Random springs in a harmonic triangular lattice: the zero-point energy

Atoms of mass 1 (A) and 2 (B) on an infinite triangular lattice with A atoms on one sublattice and B atoms on the other two move in two dimensions. A spring along the unit vector d costs ½K(d·(x_i − x_j))², with K = 1 to first neighbours (3 springs per atom). Independently, with probability 1/2, each spring has its stiffness multiplied by 1/4.
Bound the quantum ground-state energy per atom, e, with ħ = 1.

Bounds and ranges, including those in percent, are rounded outwards (lower ends down, upper ends up). Gaps and other percentages come from the printed bounds.

Let ξ = 1 or 1/4 be the factor on a spring's stiffness, so that ξ_k = ⟨ξᵏ⟩ = 5/8, 17/32, 65/128, 257/512. With D the force-constant matrix in mass-weighted coordinates, e = ½ tr √D per atom. This is 1.32126 to 1.32145 if every ξ = 1, and 0.66063 to 0.66073 if every ξ = 1/4. It is jointly concave in the ξ's and, as a trace norm, jointly convex in their square roots. By Jensen's inequality, the uniform crystal with ξ = 5/8 gives e ≤ 1.0447, and that with ξ = 9/16 = ⟨√ξ⟩² gives e ≥ 0.9909. The latter is also the energy of two pure domains, up to rounding.

At most μ₀ = 2 modes per atom can have ω > 0. The moments μ_k = tr Dᵏ per atom are sums over closed walks on the springs. Staying on one has the weight K(1/m_i + 1/m_j), and stepping to another at the same atom ±K/m times the cosine of their angle. Using one spring j times brings a factor ξ_j:
μ₁ = 4ξ₁ = 5/2
μ₂ = (11/2)ξ₂ + 6ξ₁² = 337/64
μ₃ = (31/4)ξ₃ + (51/2)ξ₁ξ₂ + (43/8)ξ₁³ = 56175/4096
μ₄ = (89/8)ξ₄ + 49ξ₁ξ₃ + (431/16)ξ₂² + (419/8)ξ₁²ξ₂ − (7/16)ξ₁⁴ = 2591329/65536

Now 2e sums ω over the modes, and μ_k sums ω²ᵏ. By Hölder's inequality, e ≤ ½√(μ₀μ₁) ≤ 1.1181 and e ≥ ½√(μ₁³/μ₂) ≥ 0.8613. Polynomials that are nonnegative for ω ≥ 0 and have no odd power beyond ω, summed over the modes, do better:
(ω − 1)²(ω − 1.5)²(ω² + 5ω + 7.75) = ω⁶ − 8ω⁴ + 36.4375ω² − 46.875ω + 17.4375 ≥ 0, so 93.75e ≤ 17.4375μ₀ + 36.4375μ₁ − 8μ₂ + μ₃, or e ≤ 1.0407.
ω(ω − 1)²(ω − 2)²(11ω³ + 66ω² + 139ω + 108) = 11ω⁸ − 114ω⁶ + 411ω⁴ − 740ω² + 432ω ≥ 0, so 864e ≥ 740μ₁ − 411μ₂ + 114μ₃ − 11μ₄, or e ≥ 0.9425.

Such polynomials with n double roots need the moments up to μ_2n, and the best roots are Gauss nodes. The moments are exact, from an expansion in the fluctuations of ξ with the listed number of terms.
n | μ_2n/μ_(2n−1) | terms | e ≥ | e ≤ | gap/upper bound | seconds from n − 1 to n
2 | 2.88 | 1977 | 0.961 | 1.033 | 7.0% | 0.008
3 | 3.17 | 22279 | 0.9902 | 1.0196 | 2.9% | 0.06
4 | 3.33 | 233340 | 1.0014 | 1.0158 | 1.4% | 0.8
5 | 3.42 | 2353242 | 1.0059 | 1.0143 | 0.83% | 9
In all, 1.0059 ≤ e ≤ 1.0143.

The random mixture lies 1.4% to 2.4% above two pure domains. At other probabilities, with n = 4 or the domains for the lower bound:
probability | μ₁ | μ₂ | e ≥ | e ≤ | excess over domains
0.1 | 3.7 | 10.118125 | 1.2562 | 1.2657 | 0.06% to 0.84%
0.25 | 3.25 | 8.171875 | 1.1641 | 1.1754 | 0.6% to 1.7%
0.75 | 1.75 | 2.78125 | 0.8293 | 0.8451 | 0.4% to 2.4%
0.9 | 1.3 | 1.493125 | 0.7266 (domains) | 0.7377 | at most 1.6%